Ground-state phase diagram of the hard-core lattice gas on the 1/5-depleted square lattice

The infinite 1/5-depleted square lattice consists of the integer points (x, y) with x + 2y not divisible by 5, with metric R² = x² + y². Each site has an occupation n = 0 or 1, and H = Σ V nᵢnⱼ − Σ μ nᵢ, counting each pair once, with couplings labelled by symmetry class. No two particles may form a pair of class 1 or 1′.

class | R² | example | pairs per site
1 | 1 | (1,0) to (2,0) | 1
1′ | 1 | (0,1) to (1,1) | 1/2
2 | 2 | (1,0) to (0,1), ends share no class-1 neighbours | 1
2′ | 2 | (1,0) to (2,1), ends share 2 class-1 neighbours | 1/2
3′ | 4 | (−1,0) to (1,0), no site at its midpoint | 1/2

Bound the ground-state energy per site, E₀, for all real V₂, V₂′, V₃′ and μ.

With spatial averages θ = ⟨n⟩ and P = ⟨nᵢnⱼ⟩, the energy per site is E = −μθ + V₂P₂ + (1/2)V₂′P₂′ + (1/2)V₃′P₃′. An inequality that holds in every state of a small cluster can be averaged over all the cluster's symmetry images. That makes it a linear constraint on these moments in any configuration, periodic or not. Below, a, b, c, … are the values on a cluster's sites, in order, and brackets give the classes of their pairs.

On the pair a (1,0), b (2,1) [in class 2′], L₁ = ⟨b(1−a)⟩ = θ − P₂′ ≥ 0.
On (−1,0), (1,0) [in class 3′], L₂ = ⟨a(1−b)⟩ = θ − P₃′ ≥ 0.
On the right triangle a (−1,0), b (1,0), c (0,1) [ac, bc in class 2; ab in 3′], the integer N = a+b−c has ⟨N⟩ = θ and ⟨N²⟩ = 3θ − 4P₂ + 2P₃′, so N(N−1) ≥ 0 gives L₃ = θ − 2P₂ + P₃′ ≥ 0.
On (1,0), (0,1), (1,1) [ac, bc excluded; ab in 2], (a+b+c−1)(a+b+c−2) ≥ 0 gives L₄ = 1 − 3θ + P₂ ≥ 0.
On the square a (1,0), b (2,0), c (1,1), d (2,1) [ab, ac, bd, cd excluded; ad, bc in 2′], N = a+b+c+d has ⟨N⟩ = 4θ and ⟨N²⟩ = 4θ + 4P₂′, so (N−1)(N−2) ≥ 0 gives L₅ = 1 − 4θ + 2P₂′ ≥ 0.
On the square a (0,−1), b (−1,0), c (1,0), d (0,1) [ab, ac, bd, cd in 2; ad, bc in 3′], N = a+b+c+d has ⟨N⟩ = 4θ and ⟨N²⟩ = 4θ + 8P₂ + 4P₃′, so (N−1)(N−2) ≥ 0 gives L₆ = 1 − 4θ + 4P₂ + 2P₃′ ≥ 0.
On a (0,−1), b (1,−1), c (1,0), d (2,0), e (0,1), f (1,1) [ab, bc, cd, cf, ef excluded; ac, bd in 2; df in 2′; ae in 3′], L₇ = ⟨d(1−e)(1−f) + a(1−d)(1−e) + de(1−a) + (1−a)(1−b)(1−c)(1−d)⟩ = 1 − 2θ + 2P₂ − P₂′ − P₃′ ≥ 0.
On a (0,−1), b (1,−1), c (1,0), d (2,0), e (3,0), f (0,1), g (1,1), add these lines, whose means follow the arrows:
  f − (b + c + d) → −2θ
  ac + bd → 2P₂
  −2af → −2P₃′
  be − bf → 0, in a further class 4, with R² = 5
  df − eg → 0, in a further class 4″, with R² = 5
Over 35 allowed states the least sum is −1, so L₈ = 1 − 2θ + 2P₂ − 2P₃′ ≥ 0.
On a (0,−1), b (1,−1), c (−1,0), d (1,0), e (2,0), f (0,1), g (1,1), add:
  c + g − (a + b + d + f) → −2θ
  2be + ad + df → 4P₂
  −2eg → −2P₂′
  af − cd → 0, in class 3′
  bf − cg → 0, in class 4
  ag − bc → 0, in a further class 4′, with R² = 5
Over 44 allowed states the least sum is −1, so L₉ = 1 − 2θ + 4P₂ − 2P₂′ ≥ 0.
On the sites of L₉, add:
  c + g − (a + f) − 2(b + d) → −4θ
  3be + ad + df → 5P₂
  −3eg → −3P₂′
  −cd → −P₃′
  bf − cg → 0, in class 4
  ag − bc → 0, in class 4′
Over 44 allowed states the least sum is −2, so L₁₀ = 2 − 4θ + 5P₂ − 3P₂′ − P₃′ ≥ 0.

These, with the obvious P₂ ≥ 0, P₂′ ≥ 0 and P₃′ ≥ 0, enclose a polytope with 14 vertices. As E is linear, its least value at a vertex bounds E₀ from below.

vertex | k with Lₖ = 0 | θ | P₂ | P₂′ | P₃′ | E
I | 5, 6 | 1/4 | 0 | 0 | 0 | −μ/4
II | 1, 2, 3 | 0 | 0 | 0 | 0 | 0
III | 1, 2, 3, 4, 5, 7, 8 | 1/2 | 1/2 | 1/2 | 1/2 | (2V₂ + V₂′ + V₃′ − 2μ)/4
IV | 4, 5, 6 | 3/8 | 1/8 | 1/4 | 0 | (V₂ + V₂′ − 3μ)/8
V | 3, 5 | 1/4 | 1/8 | 0 | 0 | (V₂ − 2μ)/8
VI | 1, 2, 7, 8, 9, 10 | 1/4 | 0 | 1/4 | 1/4 | (V₂′ + V₃′ − 2μ)/8
VII | 1, 6, 9 | 1/4 | 0 | 1/4 | 0 | (V₂′ − 2μ)/8
VIII | 2, 5, 8 | 1/4 | 0 | 0 | 1/4 | (V₃′ − 2μ)/8
IX | 4, 5, 6, 7, 8, 9, 10 | 1/3 | 0 | 1/6 | 1/6 | (V₂′ + V₃′ − 4μ)/12
X | 1, 4, 6, 9, 10 | 3/8 | 1/8 | 3/8 | 0 | (2V₂ + 3V₂′ − 6μ)/16
XI | 2, 3, 5 | 1/4 | 1/4 | 0 | 1/4 | (2V₂ + V₃′ − 2μ)/8
XII | 1, 4, 7, 10 | 2/5 | 1/5 | 2/5 | 1/5 | (2V₂ + 2V₂′ + V₃′ − 4μ)/10
XIII | 1, 3, 4 | 2/5 | 1/5 | 2/5 | 0 | (V₂ + V₂′ − 2μ)/5
XIV | 3, 4, 5 | 2/5 | 1/5 | 3/10 | 0 | (4V₂ + 3V₂′ − 8μ)/20

Periodic structures realize these:
I: particles only where 2x − y ≡ 2 mod 5 (4-site cell).
II: the empty lattice.
III: particles only where x + y ≡ 0 mod 2 (8-site cell).
IV: particles only where 2x − y ≡ 1, 4, 7 mod 10 (8-site cell).
V: particles only where 3x + y ≡ 3, 9 mod 10 (8-site cell).
VI: particles only where 3x + y ≡ 1, 9 mod 10 (8-site cell).
VII: particles only where 2x − y ≡ 1, 4 mod 10 (8-site cell).
VIII: particles only where 2x − y ≡ 2, 8 mod 10 (8-site cell).
IX: particles only where 2x − y ≡ 1, 4, 8, 12 mod 15 (12-site cell).
X: particles only at (1,−1), (−1,0), (3,0), (0,1), (2,2), (0,3), with periods (4,−2), (2,4) (16-site cell).
XI: particles only at (0,−1), (−1,0), (1,0), (0,1), with periods (4,−2), (2,4) (16-site cell).
XII: particles only at (0,−1), (3,−1), (−1,0), (1,0), (0,1), (2,1), (−1,2), (1,3), with periods (5,0), (0,5) (20-site cell).
XIII: particles only where 4x + 3y ≡ 1, 2, 3, 12, 13, 14, 19, 21 mod 25 (20-site cell).
XIV: particles only at (0,−2), (2,−2), (−1,−1), (3,−1), (−2,0), (1,0), (4,0), (−3,1), (0,1), (2,1), (−1,2), (3,2), (0,3), (2,3), (1,4), (0,6), with periods (5,5), (5,−5) (40-site cell).

As all 14 are realized, the bound is always exact. A realized vertex is a ground state wherever no adjacent vertex (in brackets) is lower, for example:
XII: 6V₂ + V₂′ + 3V₃′ ≥ 2μ (III), V₃′ + 6μ ≥ 8V₂ + 3V₂′ (VI), 4μ ≥ 12V₂ + 7V₂′ + V₃′ (IX), 2μ ≥ 6V₂ + V₂′ + 8V₃′ (X).
XIII: 2μ ≥ V₂ + V₂′ (II), 6V₂ + V₂′ + 5V₃′ ≥ 2μ (III), 2μ ≥ 6V₂ + V₂′ (X), V₂′ ≤ 0 (XIV).
XIV: 6V₂ + 2V₂′ + 5V₃′ ≥ 2μ (III), μ ≥ 3V₂ + V₂′ (IV), 2μ ≥ V₂ + 2V₂′ (V), V₂′ ≥ 0 (XIII).

The last table starts from the box in which each moment has its own range, and admits the Lₖ by cluster size. It counts the region's vertices and those that a structure realizes. The searches whose results were kept took 0.2 s, with candidate clusters and inequalities already listed.

inequalities | vertices | realized | relative volume
none | 16 | 1 | 451
up to 2 sites | 10 | 1 | 150
up to 3 sites | 9 | 3 | 1.99
up to 4 sites | 15 | 12 | 1.11
up to 6 sites | 16 | 13 | 1.03
up to 7 sites | 14 | 14 | 1.00